Vibrational levels v = 0 to 6 of ⁴⁴Ca¹²⁸Te

The ¹Σ⁺ state of ⁴⁴Ca¹²⁸Te, not rotating, is modelled in cm⁻¹ on the whole line by

H = −0.7421 d²/dx² + V, V = 23100y² − 300y³ − 800y⁴ − 500y⁵, y = 1 − e⁻ˣ < 1.

Here x = 1.2(r − 2.741) for a bond length r in Å, and the reduced mass 32.713 u gives the kinetic coefficient K = 0.7421. V was fitted to CCSD(T)/def2-TZVPP energies from 2.42 to 3.03 Å (rms error 0.8 cm⁻¹ about its unrounded minimum) and made to keep a single well outside that range; the rounded numbers define H.

Enclose the eigenvalues E₀ < … < E₆. Could a single Morse curve have these 7 levels? All claims are about this model, not about experiment.

Bounds, including derived ones and any figure marked "at least", are rounded outwards (lower ones down, upper ones up). Unless stated otherwise, widths and differences come from the printed numbers.

A lower bound on E₆ from a trial function needs one on E₇ first. The Morse curve M = 21500y² lies under V, since V − M ≈ 1600y² − 300y³ − 800y⁴ − 500y⁵ is never negative for y ≤ 1 (Sturm's theorem). Its levels, 252.6274(v + ½) − 0.7421(v + ½)², are lower bounds by the min–max principle: E₀ ≥ 126.1, E₁ ≥ 377.2, E₂ ≥ 626.9, E₃ ≥ 875.1, E₄ ≥ 1121.7, E₅ ≥ 1367.0, E₆ ≥ 1610.7 and E₇ ≥ 1852.9.

As trial functions take φ_v = exp(−(175.645 − v)x − 176.2e⁻ˣ) L_v^(351.29 − 2v)(352.4e⁻ˣ), with L a Laguerre polynomial. They are the eigenfunctions of a Morse curve close to 23040(y − 0.000312)², and their mean energies ε and variances σ² are rational. Kato's inequalities, ε − σ²/(β − ε) ≤ E_v ≤ ε + σ²/(ε − α) for E_(v−1) ≤ α < ε < β ≤ E_(v+1), pass each level's best bound so far to its neighbour. Going down, the first step is 1668.43433 − 2.503/(1852.9 − 1668.43433) for E₆. Going up from E₀ ≤ 130.7239, the first step is 390.99059 + 1.031/260.26669 for E₁.

v | ε | σ² | lower | upper
0 | 130.72384 | 0.4492 | 130.7221 | 130.7239
1 | 390.99059 | 1.031 | 390.9866 | 390.9946
2 | 649.66561 | 1.134 | 649.6611 | 649.6700
3 | 906.74818 | 0.9843 | 906.7443 | 906.7521
4 | 1162.23760 | 0.8887 | 1162.2341 | 1162.2411
5 | 1416.13320 | 1.238 | 1416.1282 | 1416.1381
6 | 1668.43433 | 2.503 | 1668.4207 | 1668.4443

Lehmann's method uses all functions at once: if (H − λ)(H − 1852.9) is negative on a j-dimensional space, at least j levels lie between λ and 1852.9, and as at most 7 lie below that, E_(7−j) > λ. Take exp(−(169.645 + k)x − 176.2e⁻ˣ) for k = 0, …, N − 1, which span φ₀ to φ₆ at N = 7. With Ritz values from above, the widths for some of the levels, in parts per million of the fundamental (260.3 cm⁻¹), are as follows. The first row is the table above, and the others are taken before rounding. Only the first row's time includes optimizing the exponents.

functions | E₀ | E₁ | E₃ | E₄ | E₅ | E₆ | time
one each | 6.9 | 31 | 30 | 27 | 38 | 91 | 700 ms
N = 7 | <0.001 | <0.001 | 0.024 | 3.3 | 8.4 | 43 | 7 ms
N = 11 | <0.001 | <0.001 | <0.001 | <0.001 | <0.001 | 0.56 | 10 ms
N = 15 | <0.001 | <0.001 | <0.001 | <0.001 | <0.001 | <0.001 | 20 ms

For v = 2 and 3, ε is provably below E_v (by up to 0.00044), so the mean alone would have been a false upper bound. The best of these enclosures for ⁴⁴Ca¹²⁸Te, rounded outwards, are:

v | E_v | E_v − 2E_(v−1) + E_(v−2)
0 | [130.72219, 130.72220] | –
1 | [390.99003, 390.99004] | –
2 | [649.66580, 649.66581] | [−1.59209, −1.59205]
3 | [906.74862, 906.74863] | [−1.59297, −1.59293]
4 | [1162.23760, 1162.23761] | [−1.59386, −1.59382]
5 | [1416.13189, 1416.13190] | [−1.59471, −1.59467]
6 | [1668.43066, 1668.43067] | [−1.59554, −1.59550]

A Morse spectrum has equal second differences, so these levels are not one. Extrapolating it from the lowest three gives 15E₂ − 24E₁ + 10E₀ for v = 6. That lies in [1668.44794, 1668.44843], and is too high by at least 0.017 cm⁻¹.

Gaps and ratios use the printed bounds unless stated. Intermediate decimals and uncertified values are each rounded from full precision.